Two qubits, and one mode with anisotropic coupling

With Pauli matrices X, Y, Z and an untruncated oscillator a, in units of a's quantum,
H = 0.5(Z₁ + Z₂) + a†a + [(0.8(X₁ + X₂) − 0.4i(Y₁ + Y₂))a† + h.c.].
Bound the ground energy E from below, by sums of squares and by constraints on the ground state's moments.

Bounds are rounded outwards (lower ones down, upper ones up). Gaps and percentages come from the printed numbers, unless stated otherwise.

H is real and commutes with Z₁Z₂(−1)^(a†a) and the relabelling (2 → 1, 1 → 2). A Ritz state with up to 16 quanta gives E ≤ −2.68903, which is S ≈ 1.69 below the uncoupled level at −1.000. Dropping the square A†A with A = 0.8(X₁ + X₂) − 0.4i(Y₁ + Y₂) + a leaves −1.6 − 0.14(Z₁ + Z₂) − 1.28X₁X₂ − 0.32Y₁Y₂, so E ≥ −3.2000, a gap of 0.30 S.

Any other squares A†A may be dropped too, if what remains acts on the qubits alone. Letting A combine a, a† and qubit operators of the same symmetry gives −2.7855, closing 81% of that gap. Further terms in A, the best pair first, with the runners-up in brackets:
Z₁Z₂a and Z₁Z₂a†: −2.7150, 95% closed (in their place, the pair with Y₁Y₂a would reach about −2.7212 and that with X₁X₂a −2.7763).
(Z₁a + Z₂a) and (Z₁a† + Z₂a†): −2.7067, 97% closed (in their place, the pair with X₁X₂a would reach about −2.7136 and that with Y₁Y₂a −2.7136).
(i(X₁Y₂a + Y₁X₂a)) and (i(X₁Y₂a† + Y₁X₂a†)): −2.6997, 98% closed (in their place, the pair with X₁X₂a would reach about −2.6997 and that with Y₁Y₂a −2.6997).

Pruned and rounded, such a certificate is H = R + Σ Qᵢⱼvᵢ†vⱼ, with Q positive semidefinite and given by its lower triangle:
v = (X₁ + X₂, i(Y₁ + Y₂), X₁Z₂ + Z₁X₂, i(Y₁Z₂ + Z₁Y₂), a, a†, Z₁Z₂a, Z₁Z₂a†),
Q = [0.324; −0.107, 0.184; 0.018, −0.157, 0.184; −0.017, 0.018, −0.107, 0.324; 0.39, −0.157, 0.043, −0.005, 0.482; 0.01, 0.043, −0.043, −0.005, 0, 0.018; −0.005, 0.043, −0.157, 0.39, 0.012, 0, 0.482; −0.005, −0.043, 0.043, 0.01, 0, −0.012, 0, 0.018].
Expanding reproduces H's terms with oscillators, here up to adjoints and relabelling:
X₁a: 0.39 + 0.01 + 0.39 + 0.01 = 0.8
iY₁a: 0.157 + 0.043 + 0.157 + 0.043 = 0.4
a†a: 0.482 + 0.018 + 0.482 + 0.018 = 1
X₁Z₂a: 0.043 − 0.043 + 0.043 − 0.043 = 0
iY₁Z₂a: 0.005 − 0.005 + 0.005 − 0.005 = 0
Z₁Z₂a†a: 2·0.012 − 2·0.012 = 0
What remains is R = −2.068 − 0.668(X₁X₂ + Y₁Y₂) − 0.672Z₁Z₂, whose lowest eigenvalue gives E ≥ −2.74. This short version closes 90% of the first gap.

Allowing every A that is linear in the oscillator is the same as minimizing ⟨H⟩ over moments of degree 2 with all ⟨A†A⟩ ≥ 0, and gives −2.6997. An eigenstate also has ⟨[H, O]⟩ = 0, which that optimum violates. Of the most violated cases, these four gain most, with shares from unrounded bounds:
[H, X₁a] = −0.8 − 0.4Z₁ − 0.8X₁X₂ + 0.4iX₁Y₂ − X₁a + iY₁a + 0.8(Z₁a² − Z₁a†a) has the mean 0.061. Imposed alone, it closes 18% of what is left.
[H, X₁Z₂a] = −0.8Z₂ + 0.4(X₁X₂ − Z₁Z₂) − 0.8iX₁Y₂ − X₁Z₂a + iY₁Z₂a − 0.8(X₁X₂a² − X₁X₂a†a − Z₁Z₂a² + Z₁Z₂a†a) − 1.6i(X₁Y₂a² + X₁Y₂a†a) has the mean −0.021. Imposed alone, it closes under 1% of what is left.
[H, iY₁Z₂a] = −0.4Z₂ + 0.4iY₁X₂ + 0.8(Y₁Y₂ − Z₁Z₂) + X₁Z₂a − iY₁Z₂a − 0.8i(Y₁X₂a² − Y₁X₂a†a) + 1.6(Y₁Y₂a² + Y₁Y₂a†a − Z₁Z₂a² − Z₁Z₂a†a) has the mean 0.061. Imposed alone, it closes under 1% of what is left.
[H, iY₁a] = −0.4 − 0.8Z₁ − 0.8iY₁X₂ − 0.4Y₁Y₂ + X₁a − iY₁a − 1.6(Z₁a² + Z₁a†a) has the mean −0.021. Imposed alone, it closes under 1% of what is left.
A ground state has ⟨O†[H, O]⟩ ≥ 0 as well, since O cannot lower its energy. One case limits the fourth moment:
O = a²: ⟨1.6(X₁a†²a + X₂a†²a) − 0.8i(Y₁a†²a + Y₂a†²a) + 2a†²a²⟩ ≤ 0.

In the table O runs over the products whose commutator fits the degree, and ⟨Oᵢ†[H, Oⱼ]⟩ is a positive matrix.
constraints | moments | lower bound | gap/S | time
degree 2: squares | 19 | −2.6997 | 0.0063 | 10 ms
and [H, O] | 19 | −2.6956 | 0.0039 | 20 ms
and O†[H, O] | 19 | −2.6956 | 0.0039 | 40 ms
degree 4: squares alone | 44 | −2.6997 | 0.0063 | 40 ms
and O†[H, O] for O = a² | 44 | −2.68998 | 5.6e-4 | 30 ms
and [H, O] | 44 | −2.68981 | 4.6e-4 | 30 ms
and O†[H, O] | 44 | −2.68954* | 3.0e-4 | 80 ms
*Proved, but the solver was too inaccurate to tell whether these constraints give more.
Squares of degree 4 alone gain nothing, as their quartic terms cannot cancel. The solver's residuals are bounded with the ground state's ‖aᵏψ‖ ≤ 2.4ᵏ, which follows from taking those powers for O. Maximizing ⟨H⟩ under the last row's constraints gives E ≤ −2.6857 with no trial state.

With ⟨H⟩ held below the Ritz bound, the sixth row encloses these moments of the equal mixture of ground states:
moment | first row's optimum (uncertified) | proved
⟨Z₁⟩ | −0.156 | [−0.159, −0.152]
⟨X₁a⟩ | −1.520 | [−1.526, −1.516]
⟨iY₁a⟩ | −0.083 | [−0.076, −0.066]
⟨a²⟩ | 2.365 | [2.36, 2.39]
⟨a†a⟩ | 2.452 | [2.43, 2.47]